Weighted clusters for a Kitaev–Heisenberg-type model on a bond-depleted checkerboard lattice, K = (−1, −1), J = 1

Spins 1/2 with Pauli matrices σ = (X, Y, Z) sit on an infinite checkerboard lattice with 1/2 of its bonds removed. Its 2D cell has six sites (A1 to A6), and A5(−1,0) is A5 shifted by (−1,0) cells. Each cell's nine bonds form two symmetry classes:
class 1, K₁ = −1: x-bond A1–A6; y-bond A2–A3; z-bond A4–A5 (making dimers)
class 2, K₂ = −1: x-bonds A2–A4, A3–A5(−1,0); y-bonds A1–A4(−1,−1), A5–A6(0,1); z-bonds A1–A2, A3–A6(1,0) (making chains)
H = Σ K σᵞᵢσᵞⱼ + J Σ σᵢ·σⱼ counts each bond once, with J = 1. Here γ is the bond's own axis. Bound the ground-state energy per site, e.

Bounds are rounded outwards (lower ones down, upper ones up), and a tiny safety margin can shift even round values. Unless stated otherwise, gaps and percentages come from the printed numbers.

Let k₁, k₂ be the means of ⟨σᵞσᵞ⟩ over each class and c₁, c₂ those of ⟨σ·σ⟩ over each class. Then e = −0.5 k₁ − k₂ + 0.5 c₁ + c₂. A symmetry that permutes the bonds' axes permutes X, Y and Z with them, by a rotation that includes time reversal if the permutation is odd. One bond is diagonal in Bell states, with levels −2, 2, 0, 0. Term by term, e ≥ −(3/2) × 2 = −3.0000.

Any state bounds e from above. These repeat a unit along the given cell vectors, perhaps with commuting or disjoint gates on top, so that interval arithmetic can evaluate them on the infinite lattice.
optimized unit | repeated by | e ≤
six unentangled spins | (1,0) (0,1) | −1 + 10⁻⁶
six spins with 9 commuting gates exp(−iθSᶻSᶻ), one a bond, in local axes | (1,0) (0,1) | −1.2666
one 15-site and one 9-site cluster | (2,0) (1,−2) | −1.3395
one 15-site and one 9-site cluster joined by three 4-site and four 3-site gates | (2,0) (1,−2) | −1.4399

For Anderson's cluster bound, spread one cell's total couplings, −3 for k₁, −6 for k₂, 3 for c₁ and 6 for c₂, over the matching terms in a cluster, to make an operator W. Averaged over its symmetry copies, ⟨W⟩ = 6e in the ground state, so e ≥ λ/6 for its lowest eigenvalue λ. The weights can be tuned, and other terms added with weights that cancel over equivalent places, since neither changes that average. These are six of 48 clusters tried with tuned weights, each the best trade-off of bound and simplicity in its size range, except IV, picked as a weaker contrast:
I, A1 with its three neighbours and one further site: A1, A6, A2, A4(−1,−1), A3(−1,0)
II, a class-2 bond with its four neighbours and one further site: A2, A4, A3, A5, A1, A1(1,1), A6
III, A1 with its three neighbours and five further sites: A1, A6, A2, A4(−1,−1), A3(−1,0), A5(−1,−1), A3, A5(0,−1), A4
IV, a class-1 bond with its four neighbours and four further sites: A1, A6, A2, A3(−1,0), A5(0,−1), A4(−1,−1), A4(0,−1), A5(−1,−1), A3, A2(−1,0)
V, A1 with its three neighbours and seven further sites: A1, A6, A2, A4(−1,−1), A3(−1,0), A5(−1,−1), A3, A5(0,−1), A2(−1,−1), A4, A5(−2,0)
VI, A1 with its three neighbours and eight further sites: A1, A6, A2, A4(−1,−1), A3(−1,0), A5(−1,−1), A3, A5(0,−1), A2(−1,−1), A4, A2(−1,0), A5(−2,0)

The table has certified lower bounds on e, with the number of free weights in brackets. The gap is from a row's best bound to the best trial state's energy, relative to that energy's magnitude, 1.4399.
cluster | sites | bonds by class | equal weights | tuned weights | added pair terms | added four-site terms | gap | seconds
I | 5 | 1+3 | −1.8121 | −1.7047 (4) | −1.6917 (11) | −1.6903 (17) | 17% | 0.1
II | 7 | 3+3 | −1.7514 | −1.6654 (8) | −1.6152 (34) | not run | 12% | 0.4
III | 9 | 3+5 | −1.7187 | −1.6129 (12) | −1.5724 (60) | not run | 9.2% | 2
IV | 10 | 5+4 | −1.8225 | −1.6533 (6) | −1.6153 (36) | not run | 12% | 1
V | 11 | 3+7 | −1.7273 | −1.5830 (16) | −1.5448 (95) | not run | 7.3% | 17
VI | 12 | 4+7 | −1.6716 | −1.5793 (18) | not run | not run | 9.7% | 5
On V, tuned weights close 50% of the gap from −1.7273 and added pair terms 13%. The 9 sites of III beat the 10 of IV by 0.0429.

Number the sites of III from 1 to 9. Each row's terms share its weight evenly.
for | terms | equal weight | mean in a ground state of that W | tuned weight
k₁ | 1–2 | −1 | −0.507 | −2.16
k₁ | 3–7 | −1 | −0.372 | −0.63
k₁ | 4–6 | −1 | −0.647 | −0.21
k₂ | 1–3 | −1.2 | −0.202 | −2.12
k₂ | 1–4 | −1.2 | −0.436 | −1.5
k₂ | 2–5 | −1.2 | −0.469 | −0.73
k₂ | 2–8 | −1.2 | −0.533 | −0.67
k₂ | 3–9 | −1.2 | −0.751 | −0.98
c₁ | 1–2 | 1 | −1.196 | 2.03
c₁ | 3–7 | 1 | −1.462 | 0.72
c₁ | 4–6 | 1 | −2.143 | 0.25
c₂ | 1–3 | 1.2 | −1.034 | 2.16
c₂ | 1–4 | 1.2 | −1.558 | 1.42
c₂ | 2–5 | 1.2 | −1.730 | 0.77
c₂ | 2–8 | 1.2 | −1.815 | 0.74
c₂ | 3–9 | 1.2 | −2.119 | 0.91
Equal weights let c₂ be −2.119 on 3–9 but −1.034 on the equivalent 1–3. Tuning gives these two terms the weights 0.91 and 2.2, and both means become −1.588 in a mixture of the tuned W's lowest states. With these rounded weights, interval Cholesky factorization proves W ≥ −9.6779, so e ≥ −1.6130. The table's −1.6129 comes from a separate certificate, with the weights tuned to seven decimals.

That optimum still tells apart operators that the lattice makes equivalent. Added terms equalize the sets (a), (b) and (c) in turn, each the best of up to four tried, using six of the 48 further free weights.
set | added terms | mean just before its turn | weight
(a) | Y₁Y₉ | 0.316 | −0.29
(a) | X₃X₄ | 0.384 | −0.04
(a) | X₅X₈ | 0.505 | 0.33
(b) | Y₁Y₅ | 0.344 | 0.12
(b) | X₁X₆ | 0.299 | −0.12
(b) | Y₂Y₃ | 0.325 | −0.17
(b) | Z₇Z₉ | 0.438 | 0.17
(c) | Z₅Z₆ | 0.120 | −0.07
(c) | Z₇Z₈ | 0.349 | 0.07
The 16 earlier weights are now −1.9, −0.91, −0.19, −1.37, −1.28, −1.18, −1.16, −1.01, 1.95, 0.83, 0.22, 1.82, 1.33, 0.99, 0.97, 0.89. With this rounding, W ≥ −9.6265, so e ≥ −1.6045, a gain of 0.0085. With unrounded weights, the three steps bring 55%, 29% and 16% of the gain. The table's −1.5724 comes from a separate certificate, with all 60 free weights tuned to seven decimals.

The best lower bound is the table's entry for V with added pair terms, whose certificate isn't printed. So −1.5448 ≤ e ≤ −1.4399, which is 0.4399 to 0.5448 below the unentangled state's −1. Diagonalizing 12 sites with periods (2,0) (1,−1) gives an uncertified −1.3660, which the upper bound rules out for the infinite lattice.
uncertified mean | optimum of cluster V | best trial state | difference × coefficient in e
k₁ | −0.4513 | −0.4608 | 0.0048
k₂ | −0.4499 | −0.4479 | −0.0020
c₁ | −1.4802 | −1.4343 | 0.0230
c₂ | −1.4802 | −1.4010 | 0.0792
The last column adds up to 0.1050, which differs from cluster V's gap of 0.1049 owing to rounding.

Retuning cluster V, without added terms, at other values of J gives these bounds, beside its uncertified means:
J | e ≥ | k₁ | k₂ | c₁ | c₂
0.25 | −0.7166 | 0.52 | 0.50 | 0.15 | 0.12
0.5 | −0.7501 | 0.33 | 0.33 | −0.33 | −0.33
0.75 | −1.0351 | −0.32 | −0.33 | −1.34 | −1.35
1.25 | −2.1527 | −0.48 | −0.47 | −1.54 | −1.52
1.5 | −2.7278 | −0.49 | −0.49 | −1.55 | −1.53
2 | −3.8835 | −0.50 | −0.50 | −1.55 | −1.54
Used as a trial state at another J, the original ground state has energy e + (0.5 c₁ + c₂)(J − 1), which can't be below that row's bound. Since e ≤ −1.4399, J = 2 gives 0.5 c₁ + c₂ ≥ (−3.8835 + 1.4399)/1 ≥ −2.444 and J = 0.75 gives 0.5 c₁ + c₂ ≤ (−1.0351 + 1.4399)/(−0.25) ≤ −1.619.